Binary alloy on the fcc lattice, with V₁, V₃ and W

The infinite fcc lattice consists of the integer points (x, y, z) with x + y + z even, with metric R² = x² + y² + z². Each site has an occupation n = 0 or 1, and H = Σ V nᵢnⱼ + Σ W nᵢnⱼnₖ, counting each pair once, with couplings labelled by symmetry class. A solute atom has n = 1, and a host atom n = 0. W acts on every image of the triangle (0,0,0), (1,1,0), (−1,0,1) (24 per site).

class | R² | example | pairs per site
1 | 2 | (0,0,0) to (1,1,0) | 6
3 | 6 | (0,0,0) to (2,1,1) | 12

Bound the least energy per site E₀ at each concentration θ from 0 to 1, for (V₁, V₃, W) = (12, 5, −1), (−20, 18, 9), (10, 11, 1), (5, 2, 1), (20, 9, −3), (8, 5, −1), (−10, 4, 1), (10, −2, 1), (10, 4, −3) and (10, −1, 1).

With spatial averages θ = ⟨n⟩, P = ⟨nᵢnⱼ⟩ and T = ⟨nᵢnⱼnₖ⟩, the energy per site is E = 6V₁P₁ + 12V₃P₃ + 24WT. An inequality that holds in every state of a small cluster can be averaged over all the cluster's symmetry images. That makes it a linear constraint on these moments in any configuration, periodic or not. Below, a, b, c, … are the values on a cluster's sites, in order, and brackets give the classes of their pairs. Coexisting domains of two structures attain the chord between their points (θ, E). Kanamori's method proves a chord to be E₀ by writing E minus the chord as a sum of nonnegative terms.

For (12, 5, −1), E = 72P₁ + 60P₃ − 24T. A search of periodic cells suggests these structures, with moments (θ, P₁, P₃, T):
I: the pure host; (0, 0, 0, 0); E = 0
II: solute atoms only at (0,0,0), with periods (2,0,0), (0,2,0), (0,0,2) (4-site cell, L1₂ order); (1/4, 0, 0, 0); E = 0
III: solute atoms only where y ≡ 0 mod 2 (2-site cell, L1₀ order); (1/2, 1/6, 1/6, 0); E = 22
IV: host atoms only where z ≡ 0 mod 3 (3-site cell, space group I4/mmm); (2/3, 4/9, 1/3, 2/9); E = 140/3
V: host atoms only at (0,0,0), with periods (2,0,0), (0,2,0), (0,0,2) (4-site cell, L1₂ order); (3/4, 1/2, 1/2, 1/4); E = 60
VI: the pure solute; (1, 1, 1, 1); E = 108

On the triangle a (0,0,0), b (1,1,0), c (−1,0,1) [ab, ac in class 1; abc in T], ⟨ab(1−c) + ac(1−b)⟩ = 2P₁ − 2T, so L₁ = P₁ − T ≥ 0.
Chord I–II is exact, as E = 24L₁ + 48P₁ + 60P₃ ≥ 0.
On the regular tetrahedron a (0,0,0), b (1,1,0), c (1,0,1), d (0,1,1) [all pairs in class 1], the integer N = a+b+c+d has ⟨N⟩ = 4θ and ⟨N²⟩ = 4θ + 12P₁, so (N−1)(N−2) ≥ 0 gives L₂ = 1 − 4θ + 6P₁ ≥ 0.
On the centred triangle a (0,1,−1), b (−1,−1,0), c (0,0,0), d (1,0,1) [ac, bc, cd in class 1; ab, ad, bd in 3; abc, acd, bcd in T], L₃ = ⟨abd(1−c) + (1−a)(1−b)(1−c)(1−d)⟩ = 1 − 4θ + 3P₁ + 3P₃ − 3T ≥ 0.
Chord II–III is exact, as E − (88θ − 22) = 2L₂ + 20L₃ + 36T ≥ 0.
On (0,0,0), (1,1,0), (−1,0,1) [ab, ac in 1; bc in 3; abc in T], L₄ = ⟨(1−a)(1−b)(1−c)⟩ = 1 − 3θ + 2P₁ + P₃ − T ≥ 0.
On the tetrahedron a (0,−1,−1), b (2,0,0), c (1,1,0), d (1,0,1) [bc, bd, cd in 1; ab, ac, ad in 3], N = a+b+c+d has ⟨N⟩ = 4θ and ⟨N²⟩ = 4θ + 6P₁ + 6P₃, so (N−2)(N−3) ≥ 0 gives L₅ = 3 − 8θ + 3P₁ + 3P₃ ≥ 0.
Chord III–IV is exact, as E − (148θ − 52) = 4L₃ + 12L₄ + 12L₅ ≥ 0.
On (0,0,0), (2,1,1) [in class 3], L₆ = ⟨(1−a)(1−b)⟩ = 1 − 2θ + P₃ ≥ 0.
Chord IV–V is exact, as E − (160θ − 60) = 24L₄ + 8L₅ + 12L₆ ≥ 0.
On (0,0,0), (1,1,0) [in class 1], L₇ = ⟨(1−a)(1−b)⟩ = 1 − 2θ + P₁ ≥ 0.
Chord V–VI is exact, as E − (192θ − 84) = 24L₄ + 36L₆ + 24L₇ ≥ 0.

The formation energies E − 108θ are −27 (II), −32 (III), −76/3 (IV) and −21 (V). A linear program at fixed θ also bounds E₀, starting from the range that the one-site moment leaves each term alone (Fréchet's inequalities). The table gives its bound at the θ of II, III, IV and V as larger clusters are admitted, and the worst gap there, relative to the 8 by which III beats a random arrangement with the same θ, which has E = 30.

θ | 1/4 | 1/2 | 2/3 | 3/4 | gap
each term alone (Fréchet) | −6 | −12 | 28 | 48 | 425%
plus L on ≤ 3 sites | 0 | 18 | 44 | 60 | 50%
plus L on ≤ 4 sites | 0 | 22 | 140/3 | 60 | 0

For (−20, 18, 9), E = −120P₁ + 216P₃ + 216T. The candidates are:
I: θ = 0, E = 0
VII: solute atoms only where z ≡ 0 mod 3 (3-site cell, space group I4/mmm); (1/3, 1/9, 0, 0); E = −40/3
III: θ = 1/2, E = 16
IV: θ = 2/3, E = 200/3
V: θ = 3/4, E = 102
VI: θ = 1, E = 312

On the centred triangle a (0,1,−1), b (−1,−1,0), c (0,0,0), d (1,0,1) [ac, bc, cd in class 1; abc, acd, bcd in T], L₈ = ⟨abcd + c(1−a)(1−b)(1−d)⟩ = θ − 3P₁ + 3T ≥ 0.
Chord I–VII is exact, as E + 40θ = 40L₈ + 216P₃ + 96T ≥ 0.
Chord VII–III is exact, as E − (176θ − 72) = 72L₃ + 112L₈ + 96T ≥ 0.
Chord III–IV is exact, as E − (304θ − 136) = 40L₃ + 32L₅ + 112L₈ ≥ 0.
Chord IV–V is exact, as E − (424θ − 216) = 32L₅ + 120L₆ + 72L₈ ≥ 0.
On the sites of L₄, ⟨b(1−a)(1−c) + c(1−a)(1−b)⟩ = 2θ − 2P₁ − 2P₃ + 2T, so L₉ = θ − P₁ − P₃ + T ≥ 0.
Chord V–VI is exact, as E − (840θ − 528) = 432L₆ + 96L₇ + 216L₉ ≥ 0.
The formation energies E − 312θ are −352/3 (VII), −140 (III), −424/3 (IV) and −132 (V).

For (10, 11, 1), E = 60P₁ + 132P₃ + 24T. The candidates are:
I: θ = 0, E = 0
II: θ = 1/4, E = 0
VII: θ = 1/3, E = 20/3
III: θ = 1/2, E = 32
IV: θ = 2/3, E = 76
V: θ = 3/4, E = 102
VI: θ = 1, E = 216

Chord I–II is exact, as E = 60P₁ + 132P₃ + 24T ≥ 0.
Chord II–VII is exact, as E − (80θ − 20) = 20L₃ + 72P₃ + 84T ≥ 0.
Chord VII–III is exact, as E − (152θ − 44) = 44L₃ + 24L₈ + 84T ≥ 0.
Chord III–IV is exact, as E − (264θ − 100) = 16L₃ + 28L₅ + 24L₈ ≥ 0.
Chord IV–V is exact, as E − (312θ − 132) = 28L₅ + 48L₆ + 8L₈ ≥ 0.
Chord V–VI is exact, as E − (456θ − 240) = 156L₆ + 84L₇ + 24L₉ ≥ 0.
The formation energies E − 216θ are −54 (II), −196/3 (VII), −76 (III), −68 (IV) and −60 (V). At θ = 1/2 the linear program's bound, with Fréchet's inequalities always kept, drops from 32 to 24 without L₃ and 20 without L₈. No other single L matters there.

For (5, 2, 1), E = 30P₁ + 24P₃ + 24T. The candidates are:
I: θ = 0, E = 0
II: θ = 1/4, E = 0
III: θ = 1/2, E = 9
V: θ = 3/4, E = 33
VI: θ = 1, E = 78

Chord I–II is exact, as E = 30P₁ + 24P₃ + 24T ≥ 0.
Chord II–III is exact, as E − (36θ − 9) = L₂ + 8L₃ + 48T ≥ 0.
On the sites of L₂, N = a+b+c+d has ⟨N⟩ = 4θ and ⟨N²⟩ = 4θ + 12P₁, so (N−2)(N−3) ≥ 0 gives L₁₀ = 3 − 8θ + 6P₁ ≥ 0.
Chord III–V is exact, as E − (96θ − 39) = 8L₅ + 8L₈ + 5L₁₀ ≥ 0.
Chord V–VI is exact, as E − (180θ − 102) = 48L₆ + 54L₇ + 24L₉ ≥ 0.
The formation energies E − 78θ are −39/2 (II), −30 (III) and −51/2 (V).

For (20, 9, −3), E = 120P₁ + 108P₃ − 72T. The candidates are:
I: θ = 0, E = 0
II: θ = 1/4, E = 0
III: θ = 1/2, E = 38
IV: θ = 2/3, E = 220/3
VI: θ = 1, E = 156

Chord I–II is exact, as E = 72L₁ + 48P₁ + 108P₃ ≥ 0.
Chord II–III is exact, as E − (152θ − 38) = 2L₂ + 36L₃ + 36T ≥ 0.
Chord III–IV is exact, as E − (212θ − 68) = 20L₃ + 12L₄ + 12L₅ ≥ 0.
Chord IV–VI is exact, as E − (248θ − 92) = 8L₃ + 48L₄ + 36L₆ ≥ 0.
The formation energies E − 156θ are −39 (II), −40 (III) and −92/3 (IV).

For (8, 5, −1), E = 48P₁ + 60P₃ − 24T. The candidates are:
I: θ = 0, E = 0
II: θ = 1/4, E = 0
VII: θ = 1/3, E = 16/3
III: θ = 1/2, E = 18
IV: θ = 2/3, E = 36
VI: θ = 1, E = 84

Chord I–II is exact, as E = 24L₁ + 24P₁ + 60P₃ ≥ 0.
Chord II–VII is exact, as E − (64θ − 16) = 16L₃ + 12P₃ + 24T ≥ 0.
Chord VII–III is exact, as E − (76θ − 20) = 20L₃ + 4L₈ + 24T ≥ 0.
Chord III–IV is exact, as E − (108θ − 36) = 12L₃ + 8L₅ + 4L₈ ≥ 0.
Chord IV–VI is exact, as E − (144θ − 60) = 24L₄ + 36L₆ ≥ 0.
The formation energies E − 84θ are −21 (II), −68/3 (VII), −24 (III) and −20 (IV).

For (−10, 4, 1), E = −60P₁ + 48P₃ + 24T. The candidates are:
I: θ = 0, E = 0
VII: θ = 1/3, E = −20/3
VIII: solute atoms only where z ≡ 0, 1 mod 4 (4-site cell, space group P4/nmm); (1/2, 1/3, 1/6, 1/6); E = −8
IV: θ = 2/3, E = −16/3
VI: θ = 1, E = 12

On (0,0,0), (1,1,0), (−1,0,1) [bc in class 3; abc in T], L₁₁ = ⟨bc(1−a)⟩ = P₃ − T ≥ 0.
Chord I–VII is exact, as E + 20θ = 20L₈ + 36L₁₁ + 12P₃ ≥ 0.
Chord VII–VIII is exact, as E − (−8θ − 4) = 4L₃ + 24L₈ + 36L₁₁ ≥ 0.
On the sites of L₁, L₁₂ = ⟨a(1−b)(1−c)⟩ = θ − 2P₁ + T ≥ 0.
Chord VIII–IV is exact, as E − (16θ − 16) = 16L₃ + 12L₈ + 36L₁₂ ≥ 0.
Chord IV–VI is exact, as E − (52θ − 40) = 4L₃ + 36L₆ + 36L₁₂ ≥ 0.
The formation energies E − 12θ are −32/3 (VII), −14 (VIII) and −40/3 (IV). At θ = 1/2 the linear program's bound drops from −8 to −9 without L₃ and −11 without L₈. No other single L matters there.

For (10, −2, 1), E = 60P₁ − 24P₃ + 24T. The candidates are:
I: θ = 0, E = 0
IX: solute atoms only where 2x + z ≡ 0 mod 4 (4-site cell, D0₂₂ order); (1/4, 0, 1/12, 0); E = −2
X: solute atoms only where x − z ≡ 0 mod 3 (3-site cell, space group Immm); (1/3, 1/18, 1/6, 0); E = −2/3
XI: solute atoms only where 2x + z ≡ 0, 1 mod 4 (4-site cell, chalcopyrite-like order); (1/2, 1/6, 1/3, 1/12); E = 4
V: θ = 3/4, E = 24
VI: θ = 1, E = 60

On the sites of L₅, N = b+c+d−a has ⟨N⟩ = 2θ and ⟨N²⟩ = 4θ + 6P₁ − 6P₃, so N(N−1) ≥ 0 gives L₁₃ = θ + 3P₁ − 3P₃ ≥ 0.
Chord I–IX is exact, as E + 8θ = 8L₁₃ + 36P₁ + 24T ≥ 0.
Chord IX–X is exact, as E − (16θ − 6) = 6L₂ + 8L₁₃ + 24T ≥ 0.
On the tetrahedron a (−1,−1,0), b (0,0,0), c (1,0,1), d (0,1,1) [ab, cd in 1; ac, ad in 3; abc, abd in T], L₁₄ = ⟨abcd + a(1−b)(1−c)(1−d) + cd(1−a)⟩ = θ − 2P₃ + 2T ≥ 0.
Chord X–XI is exact, as E − (28θ − 10) = 10L₂ + 12L₁₄ ≥ 0.
On a (2,1,−1), b (0,0,0), c (1,1,0), d (2,2,0), e (1,0,1), f (0,1,1), add these lines, whose means follow the arrows:
  a + d − (b + f) → 0
  be + bf + ef − (ac + cd + ce) → 0, in class 1
  −(ab + ae + de + df) → −4P₃
  abc + ace + cde + cdf → 4T
Over 2⁶ states the least sum is −1, so L₁₅ = 1 − 4P₃ + 4T ≥ 0.
Chord XI–V is exact, as E − (80θ − 36) = 10L₁₀ + 6L₁₅ ≥ 0.
Chord V–VI is exact, as E − (144θ − 84) = 84L₇ + 24L₉ ≥ 0.
The formation energies E − 60θ are −17 (IX), −62/3 (X), −26 (XI) and −21 (V).

For (10, 4, −3), E = 60P₁ + 48P₃ − 72T. The candidates are:
I: θ = 0, E = 0
II: θ = 1/4, E = 0
VI: θ = 1, E = 36

Chord I–II is exact, as E = 60L₁ + 12L₁₁ + 36P₃ ≥ 0.
Chord II–VI is exact, as E − (48θ − 12) = 24L₁ + 12L₃ + 12L₁₁ ≥ 0.
At θ = 1/4 the linear program's bound drops from 0 to −2 without L₁ and −3 without L₁₁. No other single L matters there.

For (10, −1, 1), E = 60P₁ − 12P₃ + 24T. The candidates are:
I: θ = 0, E = 0
IX: θ = 1/4, E = −1
X: θ = 1/3, E = 4/3
III: θ = 1/2, E = 8
V: θ = 3/4, E = 30
VI: θ = 1, E = 72

Chord I–IX is exact, as E + 4θ = 4L₁₃ + 48P₁ + 24T ≥ 0.
Chord IX–X is exact, as E − (28θ − 8) = 8L₂ + 4L₁₃ + 24T ≥ 0.
On a (0,0,0), b (1,1,0), c (2,2,0), d (1,0,1), e (0,1,1), f (2,1,1), g (1,2,1), k (0,0,2), l (1,1,2), m (2,2,2), add:
  a + c + k + m − 2(b + d + e + f + g + l) → −8θ
  2(de + fg) + bd + be + bf + bg + dl + el + fl + gl → 12P₁
  −(af + ag + al + bk + bm + cd + ce + cl + dm + em + fk + gk) → −12P₃
  abf + abg + adf + adl + aeg + ael + bcd + bce + bdk + bek + bfm + bgm + cdf + ceg + cfl + cgl + dfk + dfm + dlm + egk + egm + elm + fkl + gkl → 24T
Over 2¹⁰ states the least sum is −4, so L₁₆ = 1 − 2θ + 3P₁ − 3P₃ + 6T ≥ 0.
Chord X–III is exact, as E − (40θ − 12) = 8L₂ + 4L₁₆ ≥ 0.
On the rhombus a (0,0,0), b (1,1,0), c (−1,0,1), d (0,1,1) [ad in 1; bc in 3; abc, bcd in T], L₁₇ = ⟨abcd + (1−a)(1−c)(1−d) + c(1−a)(1−b)(1−d)⟩ = 1 − 2θ + P₁ − P₃ + 2T ≥ 0.
Chord III–V is exact, as E − (88θ − 36) = 8L₁₀ + 12L₁₇ ≥ 0.
Chord V–VI is exact, as E − (168θ − 96) = 12L₆ + 84L₇ + 24L₉ ≥ 0.
The formation energies E − 72θ are −19 (IX), −68/3 (X), −28 (III) and −24 (V).

The searches whose results were kept took 3 s.